Ground-state bootstrap of three planar rotors with gear-like coupling

The angles φⱼ have period 2π, and nⱼ = −i ∂/∂φⱼ has no cut-off. H = n₁² + n₂² + n₃² + V, with
  V = 4 cos 2φ₁ − cos(φ₁ + φ₂) + 4 cos 2φ₂ + 4 cos 2φ₃ − cos(2φ₁ + φ₃) − cos(2φ₂ + φ₃).
Bound the ground energy E₀ on both sides.

Bounds are rounded outwards (lower ones down, upper ones up). Gaps and growth factors come from the printed numbers.

The ground state is invariant under (φ₁, φ₂) → (φ₁ + π, φ₂ + π), (φ₁, φ₂, φ₃) → (−φ₁, −φ₂, −φ₃) and (φ₁, φ₂) → (φ₂, φ₁). For an angle θ, write i[H, θ] = 2κm with [θ, m] = i, and V′ = i[m, V]. The stationarity of m sin tθ is the recursion 2κt⟨m cos tθ m⟩ = ⟨V′ sin tθ⟩ − ½κt³⟨cos tθ⟩. For instance, at t = 1:
  θ = 2φ₁ + φ₃: κ = 5, m = 0.4n₁ + 0.2n₃, V′ = −3.2 sin 2φ₁ + 0.4 sin(φ₁ + φ₂) − 1.6 sin 2φ₃ + sin(2φ₁ + φ₃) + 0.2 sin(2φ₂ + φ₃)
    ⟨m cos θ m⟩ = 0.05 − 0.16⟨cos φ₃⟩ − 0.25⟨cos(2φ₁ + φ₃)⟩ − 0.08⟨cos(2φ₁ − φ₃)⟩ + 0.02⟨cos(φ₁ − φ₂ + φ₃)⟩ + 0.01⟨cos(2φ₁ − 2φ₂)⟩ + 0.16⟨cos(4φ₁ + φ₃)⟩ − 0.02⟨cos(3φ₁ + φ₂ + φ₃)⟩ + 0.08⟨cos(2φ₁ + 3φ₃)⟩ − 0.05⟨cos(4φ₁ + 2φ₃)⟩ − 0.01⟨cos(2φ₁ + 2φ₂ + 2φ₃)⟩
  θ = 2φ₁: κ = 4, m = 0.5n₁, V′ = −4 sin 2φ₁ + 0.5 sin(φ₁ + φ₂) + sin(2φ₁ + φ₃)
    ⟨m cos θ m⟩ = (−8 + 2⟨cos φ₃⟩ − 8⟨cos 2φ₁⟩ + ⟨cos(φ₁ − φ₂)⟩ + 8⟨cos 4φ₁⟩ − ⟨cos(3φ₁ + φ₂)⟩ − 2⟨cos(4φ₁ + φ₃)⟩)/32

For a real periodic F, H is the local energy ε = (H exp F)/exp F plus a positive form in the operators ∂ⱼ − ∂ⱼF. Take
  F = −0.54 cos 2φ₁ + 0.08 cos(φ₁ + φ₂) − 0.54 cos 2φ₂ − 0.55 cos 2φ₃ + 0.12 cos(2φ₁ + φ₃) + 0.12 cos(2φ₂ + φ₃)
  ∂₁F = 1.08 sin 2φ₁ − 0.08 sin(φ₁ + φ₂) − 0.24 sin(2φ₁ + φ₃)
  ∂₂F = −0.08 sin(φ₁ + φ₂) + 1.08 sin 2φ₂ − 0.24 sin(2φ₂ + φ₃)
  ∂₃F = 1.1 sin 2φ₃ − 0.12 sin(2φ₁ + φ₃) − 0.12 sin(2φ₂ + φ₃)
  ε = −1.8498 + 0.5184 cos φ₃ + 1.84 cos 2φ₁ − 0.84 cos(φ₁ + φ₂) + 0.1728 cos(φ₁ − φ₂) + 1.84 cos 2φ₂ + 1.8 cos 2φ₃ − 0.4 cos(2φ₁ + φ₃) + 0.132 cos(2φ₁ − φ₃) − 0.0192 cos(φ₁ − φ₂ + φ₃) − 0.0192 cos(φ₁ − φ₂ − φ₃) − 0.4 cos(2φ₂ + φ₃) + 0.132 cos(2φ₂ − φ₃) + 0.5832 cos 4φ₁ − 0.0864 cos(3φ₁ + φ₂) + 0.0064 cos(2φ₁ + 2φ₂) − 0.0144 cos(2φ₁ − 2φ₂) − 0.0864 cos(φ₁ + 3φ₂) + 0.5832 cos 4φ₂ + 0.605 cos 4φ₃ − 0.2592 cos(4φ₁ + φ₃) + 0.0192 cos(3φ₁ + φ₂ + φ₃) − 0.132 cos(2φ₁ + 3φ₃) + 0.0192 cos(φ₁ + 3φ₂ + φ₃) − 0.2592 cos(4φ₂ + φ₃) − 0.132 cos(2φ₂ + 3φ₃) + 0.036 cos(4φ₁ + 2φ₃) + 0.0144 cos(2φ₁ + 2φ₂ + 2φ₃) + 0.036 cos(4φ₂ + 2φ₃)
A sum of squares proves ε ≥ −6.9, so E₀ ≥ −6.9.

At level L, an operator O combines products of up to L of V's exponentials, and of up to L − 1 with one nⱼ. Every state has ⟨O†O⟩ ≥ 0, and the ground state is stationary and has ⟨O†[H, O]⟩ ≥ 0 too. The least and greatest ⟨H⟩ that they allow bound E₀, by exactly checked semidefinite duals. The gap is from the lower bound to the best trial energy, relative to the energy gained from V, −E₀ ≈ 5.43.

L | operators | lower, from ⟨O†O⟩ alone | lower | upper | gap | seconds
1 | 16 | −7.54 | −7.22 | none | 0.33 | 0.1
2 | 114 | −5.500 | −5.449 | −2.26 | 0.0041 | 17

Trial states give E₀ ≤ −5.355 (a product state) and E₀ ≤ −5.427 (all |nⱼ| ≤ 9). With constraints left out at level 2:

restriction | lower | distance from the best trial energy grows by
no new operator uses 2φ₁ + φ₃ or 2φ₂ + φ₃ | −5.54 | ×5.1
no new operator uses 2φ₁ or 2φ₂ | −5.66 | ×11
no new operator uses φ₁ + φ₂ | −5.501 | ×3.4

The constraints bound other means too. The last two columns are uncertified.

mean of | certified at level 2, with ⟨H⟩ ≤ the trial energy | an optimum of ⟨O†O⟩ ≥ 0 at level 1 | product state
cos(φ₁ + φ₂) | [0.740, 0.807] | 0.70 | 0.80
cos(2φ₁ + φ₃) | [0.166, 0.218] | 0.65 | 0.17
cos 2φ₁ | [−0.657, −0.639] | −0.70 | −0.65
n₁² | [1.136, 1.222] | 0.95 | 1.19

Second-order perturbation theory gives −6.45, which is provably too low. The harmonic approximation min V + ½Σω, with min V ≈ −13.336 and ω ≈ 5.64, 5.82, 6.19, gives −4.511, which is provably too high.